The vertical singlet–triplet gap of catechol, by partitioning

Catechol, C₆H₆O₂, has the SMILES Oc1ccccc1O, whose order numbers its heavy atoms. It is held planar, with these (y, z) in Å: O1 (−1.27, −1.96), C2 (−0.63, −0.74), C3 (−1.28, 0.49), C4 (−0.52, 1.67), C5 (0.87, 1.60), C6 (1.52, 0.36), C7 (0.77, −0.81), O8 (1.40, −2.02), H on O1 (−2.23, −1.83), H on O8 (0.71, −2.71). The other hydrogens lie on the outer bisectors, with C–H = 1.09 Å. Ĥ is the Coulomb Hamiltonian of 10 π electrons (48 more are frozen) in 8 orbitals: π₁² π₂² π₃² π₄² π₅² of Hartree–Fock (RHF) in cc-pVDZ, and the 3 virtual π combinations closest to the STO-3G space. Its rounded integrals define a finite-basis problem, not the continuum one. Energies are in mEh, with totals counted from E(RHF) = −380.451 Eh. The Fock levels are π₁ −613 (41% on O1), π₂ −555 (51% on O8), π₃ −472 (23% on C4), π₄ −333, π₅ −303 (24% on C4), π₆ 236, π₇ 248 and π₈ 466. Percentages are uncertified weights of orbitals on atoms and, below, of vectors in excitations i → a of the RHF determinant (only the largest are listed). The active orbitals are then relaxed to minimize the mean energy of the two states below (CASSCF), and keep their names.

Bound G = E(triplet) − E(singlet) between the lowest states of each spin in these orbitals (labels in Cs), from growing sets of perturbatively selected configurations. Bounds are rounded outwards. Widths are taken from the printed bounds; other table entries, intermediate steps and diagnostics use unrounded values.

As an exception, the bounds on G come from the printed bounds on the two energies. The Ritz bound U is rounded up.

Each set starts from the heaviest configuration in its spin's lowest state, as found by an untimed diagonalization. The kept configurations give a Ritz bound U, with residual r. Replacing Ĥ's block among the others by anything smaller gives a lower bound, as a small Schur complement. Two choices are a flat floor q, and a scaled diagonal U + κ(D − U), with D each configuration's mean energy. The best q and κ are found from that whole block, and proved by Cholesky factorizations. For small r, the scaled bound is usually about U − e₂/κ, where e₂ = Σr²/(D − U) is the second-order correction.

The singlet (1176 ¹A′ states) starts from RHF's occupations. Its largest second-order terms are 15.9 (π₄ π₅ → π₆ π₇), 10.1 (π₄² → π₆²) and 9.22 (π₅² → π₇²). With a residual norm of 223.99 and q = 113, the flat bound is 57.54 − √(55.46² + 223.99²) ≈ −173.3.
kept | ms | U | ‖r‖ | q | flat bound | e₂ | κ | scaled bound | state that limits κ
1 | 400 | 2.1 | 224 | 113 | −173.3 | 68.5 | 0.24 | −147.8 | 37% π₅ → π₆
6 | 450 | −32.0 | 185 | 114 | −172.4 | 32.7 | 0.29 | −125.9 | 34% π₅ → π₆
23 | 420 | −57.4 | 120 | 149 | −123.9 | 11.2 | 0.40 | −86.1 | 39% π₅ → π₆
81 | 460 | −67.4 | 63.9 | 232 | −86.6 | 2.68 | 0.47 | −74.2 | 20% π₄ π₅ → π₇²
220 | 420 | −70.1 | 32.1 | 417 | −72.7 | 0.559 | 0.60 | −71.2 | 6.3% π₁ π₂ π₃ → π₆ π₇²
529 | 870 | −70.710 | 11.5 | 508 | −70.974 | 0.0598 | 0.64 | −70.810 | 16% π₁ π₂ π₃ → π₆ π₇²
With 220 kept, the scaled bound is 0.42 under the uncertified −70.777, and the flat one 1.9. Plain U − e₂ is no bound: with 1 kept it gives −66.4, above that −70.777.

The triplet (1512 ³A′ states) starts from π₅ → π₇. Left outside is a state that is 83% π₄ → π₆, too low for a useful κ. With a residual norm of 226.41 and q = 96, the flat bound is 137.75 − √(41.75² + 226.41²) ≈ −92.5.
kept | ms | U | ‖r‖ | q | flat bound | e₂ | κ | scaled bound | state that limits κ
1 | 500 | 179.5 | 226 | 96 | −92.5 | – | – | – | 83% π₄ → π₆
7 | 1500 | 139.8 | 209 | 170 | −55.7 | 59.4 | 0.13 | −24.4 | 45% π₄ → π₇
26 | 1000 | 100.3 | 152 | 172 | −37.2 | 22.5 | 0.23 | 18.5 | 29% π₃ → π₆
96 | 730 | 80.0 | 90.9 | 325 | 37.3 | 6.34 | 0.48 | 65.2 | 23% π₄ π₅ → π₆²
273 | 1200 | 73.9 | 46.3 | 644 | 69.3 | 1.39 | 0.57 | 71.0 | 4.8% π₂ π₃ → π₆ π₇
682 | 1700 | 72.38 | 16.9 | 791 | 71.93 | 0.143 | 0.65 | 72.14 | 6.7% π₁ π₂ π₄ π₅ → π₆² π₇²
With 273 kept, the scaled bound is 1.2 under the uncertified 72.221, and the flat one 2.9. Plain U − e₂ is no bound: with 7 kept it gives 80.4, above that 72.221. Ignoring the signs outside the kept 273, as Gershgorin's discs do, would cut κ from 0.57 to −0.72.

Row by row, with the better lower bound, G lies in [−94.6, 327.3], [7.6, 265.7], [75.9, 186.4], [132.6, 154.2], [141.1, 145.1] and [142.850, 143.190]. The last is [3.8871, 3.8964] eV, with a width of 0.24% of the uncertified |G| = 143.0 mEh. In this space the singlet is lower, as row 2 is the first to show.

Varying C7–O8 (moving its two sides rigidly), with new orbitals and about 45% kept:
C7–O8 | singlet | energy | triplet | energy | G
1.20 Å | ¹A′, 89% RHF's occupations | [−43.38, −43.25] | ³A′, 50% π₅ → π₇ | [101.25, 101.47] | [144.50, 144.85]
1.36 Å | ¹A′, 89% RHF's occupations | [−70.810, −70.710] | ³A′, 48% π₅ → π₇ | [72.14, 72.38] | [142.850, 143.190]
1.50 Å | ¹A′, 88% RHF's occupations | [−56.74, −56.52] | ³A′, 42% π₅ → π₇ | [86.11, 86.60] | [142.63, 143.34]
1.60 Å | ¹A′, 88% RHF's occupations | [−37.22, −36.98] | ³A′, 39% π₅ → π₇ | [105.78, 106.34] | [142.76, 143.56]